A lower bound on the ¹D energy of Rb²⁹⁺, starting from three moments of the distance between electrons

In Rb²⁹⁺, N = 8 electrons move around a fixed nucleus of charge Z = 37. In atomic units their nonrelativistic Hamiltonian is H = Σ h_i + Σ 1/r_ij, with h = −½∇² − Z/r and the second sum over the 28 pairs. We bound E, the lowest energy with total spin S = 0, orbital angular momentum L = 2 and even parity, in the continuum and not just in a basis set. H conserves those and the z components of S and L, so we fix them all. States and levels of H always mean those of this sector. Working is shown rounded, but the final bounds have been verified in interval arithmetic from the exact integrals. Bounds on E are rounded outwards, and the windows between them come from the printed numbers. Some other working uses unrounded values, so its last digits may not match, and a number printed as zero may only be small.

Shells and pairs
The levels of h are −Z²/2n², which is −684.5 for the K shell (1s) and −171.125 for the L shell (2s and 2p). Call everything orthogonal to them external, or X. There h ≥ −Z²/18 = −76.1. The lowest occupation of the shells is K²L⁶, with a one-electron energy of −(7/4)Z² = −2395.75. Its only ¹D term comes from the configuration 1s² 2s² 2p⁴.

The mean of any function of r₁₂ in a pair state is a combination of the direct and exchange radial integrals F^k and G^k of its k-th Legendre component. For Z = 1 these are:
integral | r₁₂ | 1/r₁₂ | 1/r₁₂²
F⁰(1s,1s) | 35/16 | 5/8 | 2/3
F⁰(1s,2s) | 1007/162 | 17/81 | 0.09007
G⁰(1s,2s) | −896/19683 | 16/729 | 512/10935
F⁰(1s,2p) | 2549/486 | 59/243 | 0.08833
G¹(1s,2p) | −896/2187 | 112/2187 | 256/3645
F⁰(2s,2s) | 2167/256 | 77/512 | 4/105
F⁰(2s,2p) | 2001/256 | 83/512 | 17/420
G¹(2s,2p) | −837/256 | 45/512 | 3/56
F⁰(2p,2p) | 1815/256 | 93/512 | 11/210
F²(2p,2p) | −165/256 | 45/512 | 2/21

They scale as 1/Z, Z and Z². Here are the pair states at Z = 37, with the mean number of pairs that the ¹D term has in each.
pair | number | integrals | ⟨r₁₂⟩ | ⟨1/r₁₂⟩ | ⟨1/r₁₂²⟩
1s² ¹S | 1 | F⁰ | 0.05912 | 23.12 | 912.7
1s2s ¹S | 1 | F⁰ + G⁰ | 0.1668 | 8.578 | 187.4
1s2s ³S | 3 | F⁰ − G⁰ | 0.1692 | 6.953 | 59.20
1s2p ¹P° | 2 | F⁰ + (1/3)G¹ | 0.1381 | 9.615 | 153.0
1s2p ³P° | 6 | F⁰ − (1/3)G¹ | 0.1454 | 8.352 | 88.87
2s² ¹S | 1 | F⁰ | 0.2288 | 5.564 | 52.15
2s2p ¹P° | 2 | F⁰ + (1/3)G¹ | 0.1818 | 7.082 | 79.86
2s2p ³P° | 6 | F⁰ − (1/3)G¹ | 0.2407 | 4.914 | 30.97
2p² ¹S | 1/3 | F⁰ + (2/5)F² | 0.1846 | 8.021 | 123.9
2p² ³P | 3 | F⁰ − (1/5)F² | 0.1951 | 6.070 | 45.63
2p² ¹D | 8/3 | F⁰ + (1/25)F² | 0.1909 | 6.851 | 76.92
The pairs 2s² ¹S and 2p² ¹S have the same symmetry. The element between them, −G¹(2s,2p)/√3, is 0.05102 for r₁₂ and −1.878 for 1/r₁₂.

The upper bound
Summed over the pairs, the repulsion is 23.12 + 8.578 + 3·6.953 + 2·9.615 + 6·8.352 + 5.564 + 2·7.082 + 6·4.914 + (1/3)·8.021 + 3·6.070 + (8/3)·6.851 = 210.3, so the hydrogenic state has the energy −2185.5. With Z − q in place of Z in its orbitals, it has −(7/4)(Z² − q²) + 5.683(Z − q). That is least at q = 1.62, and gives E ≤ −2190.0. Hydrogenic orbitals with the separate charges 36.6 for 1s, 35.1 for 2s and 33.7 for 2p, made orthogonal in order of n, give E ≤ −2192.6.

A first lower bound
Bazley's inequality says that 1/r₁₂ ≥ Π(Π r₁₂ Π)⁻¹Π for any projector Π on pair states. For each pair we may choose Π according to where the other electrons are, since that commutes with everything that acts on the pair. Take Π to project on the KK, KL or LL pair states, whichever makes the number of K electrons 2. The resulting Hamiltonian conserves the occupation of the shells. With two K electrons, each pair within the K and L shells keeps a repulsion of 1/⟨r₁₂⟩. The exception is 2s² ¹S with 2p² ¹S, whose 2 × 2 matrix has to be inverted. That gives them 4.658 and 5.771, with −1.287 between them. All other pairs keep nothing.

In K²L⁶ the repulsion kept is 16.91 + 5.996 + 3·5.909 + 2·7.243 + 6·6.876 + 4.658 + 2·5.501 + 6·4.154 + (1/3)·5.771 + 3·5.126 + (8/3)·5.238 = 168.2, which gives an energy of −2227.5. In K²L⁵X, the K and L electrons must have spin 1/2. Of such terms, 1s² 2s² 2p³ ²D° keeps the least repulsion, 16.91 + 5.996 + 3·5.909 + (3/2)·7.243 + (9/2)·6.876 + 4.658 + (3/2)·5.501 + (9/2)·4.154 + (3/2)·5.126 + (3/2)·5.238 = 129.6. In the same way, each other occupation that occurs in the sector has a floor under its energy.
occupation | one-electron energy ≥ | lowest term | repulsion kept | floor
K²L⁵X | −2300.7 | 1s² 2s² 2p³ ²D° | 129.6 | −2171.1
K²L⁴X² | −2205.6 | 1s² 2s² 2p² with 1s² 2p⁴ ³P | 96.2 | −2109.4
KL⁶X | −1787.3 | – | 0 | −1787.3
KL⁵X² | −1692.2 | – | 0 | −1692.2
L⁷X | −1273.9 | – | 0 | −1273.9
L⁶X² | −1178.9 | – | 0 | −1178.9
Of the remaining occupations that symmetry doesn't rule out, K²L³X³ has the lowest floor, −2042.5.
Every floor is higher, so E ≥ −2227.6.

Spending the spare energy
The other occupations have energy to spare, and we can trade it for more repulsion in the lowest one. Write V = 1/r₁₂, W = Π(Π r₁₂ Π)⁻¹Π and Q = 1 − Π. Bazley's inequality loses Δ = ΠVΠ − W. For any operator Y, expanding (1 − r₁₂Y)†V(1 − r₁₂Y) ≥ 0 gives V ≥ Y + Y† − Y†r₁₂Y. With Y = (1 − τ)W + τVΠ, that is V ≥ ΠVΠ − (1 − τ)²Δ + τ(QVΠ + ΠVQ). The last term takes the pair out of Π, and we remove it by completing a square with any κ > 0:
V ≥ ΠVΠ − (1 − τ)²Δ − τ²σ²/κ − κQ, where σ² = ΠV²Π − (ΠVΠ)².
The best τ is Δκ/(Δκ + σ²), which recovers τΔ. In return, a pair that is outside Π now attracts with strength κ. We use this only where the other electrons' shells are those of K²L⁶ less a pair in Π, with its own κ and τ for KK, KL and LL pairs, and keep Bazley's inequality elsewhere.

For example, 1s2p ³P° has Δ = 8.352 − 1/0.1454 = 1.48 and σ² = 88.87 − 8.352² = 19.1. For small κ a class of pairs recovers about κΔ²/σ². Q can be divided as well. Let a pair with both electrons external pay κ′ in place of κ. If σ′² is the share of σ² that comes from such states, then σ²/κ becomes (σ² − σ′²)/κ + σ′²/κ′. Finding σ′² takes further exact integrals, beyond the three moments. Summed over the pairs:
pairs | Δ | σ² | σ′² | Δ²/σ²
KK | 6.21 | 378 | 262 | 0.10
KL | 19.3 | 382 | 142 | 0.98
LL | 16.5 | 243 | 136 | 1.1

Each other occupation pays for every pair whose removal leaves the same shells as removing a pair from K²L⁶. Its spare energy, the height of its floor above −2227.5, has to cover both that payment and the gain in the bound.
occupation | spare energy | payment
K²L⁵X | 56.4 | 2κ_KL + 5κ_LL
K²L⁴X² | 118.1 | κ′_LL
KL⁶X | 440.2 | κ_KK + 6κ_KL
KL⁵X² | 535.3 | κ′_KL
L⁷X | 953.6 | 7κ_KK
L⁶X² | 1049 | κ′_KK

The occupation with the least to spare for each payment is K²L⁵X. A unit of its spare energy buys at first 0.98/2 = 0.49 from KL pairs or 1.1/5 = 0.22 from LL pairs, if κ′ = κ. It pays nothing for KK pairs, so only the other occupations limit κ_KK. We optimize the prices in several forms, to two digits, and note which occupation has the least left over.
form | κ_KK | κ_KL | κ_LL | κ′_KK | κ′_KL | κ′_LL | least left over | gain
all equal | 6.5 | 6.5 | 6.5 | 6.5 | 6.5 | 6.5 | K²L⁵X | 10.4
only KK pairs | 130 | 0 | 0 | 130 | 0 | 0 | L⁷X | 4.2
only KK and KL pairs | 130 | 21 | 0 | 130 | 21 | 0 | K²L⁵X | 14.2
only KK and LL pairs | 130 | 0 | 9.1 | 130 | 0 | 9.1 | K²L⁵X | 10.5
κ′ = κ in each class | 130 | 14 | 2.6 | 130 | 14 | 2.6 | K²L⁵X | 14.7
all free | 130 | 10 | 3.2 | 1000 | 510 | 98 | K²L⁴X² | 19.1

The proof
KK pairs: σ²/κ is 116/130 + 262/1000 = 1.15, so take τ = 0.84 ≈ 6.21/(6.21 + 1.15). The loss is 0.16²·6.21 + 0.84²·1.15 = 0.972.
KL pairs: σ²/κ is 241/10 + 142/510 = 24.3, so take τ = 0.44 ≈ 19.3/(19.3 + 24.3). The loss is 0.56²·19.3 + 0.44²·24.3 = 10.8.
LL pairs: σ²/κ is 107/3.2 + 136/98 = 34.7, so take τ = 0.32 ≈ 16.5/(16.5 + 34.7). The loss is 0.68²·16.5 + 0.32²·34.7 = 11.2.
So K²L⁶ keeps a repulsion of 210.3 − 23.0 = 187.3, for an energy of −2208.4. After paying, the lowest other floors are −2109.4 − 98 = −2207.4 for K²L⁴X², −2171.1 − 2·10 − 5·3.2 = −2207.1 for K²L⁵X and −1692.2 − 510 = −2202.2 for KL⁵X².

Result
−2208.5 ≤ E ≤ −2192.6. The window of 15.9 is 7.6% of the hydrogenic state's repulsion, where Bazley's inequality alone left 35.0.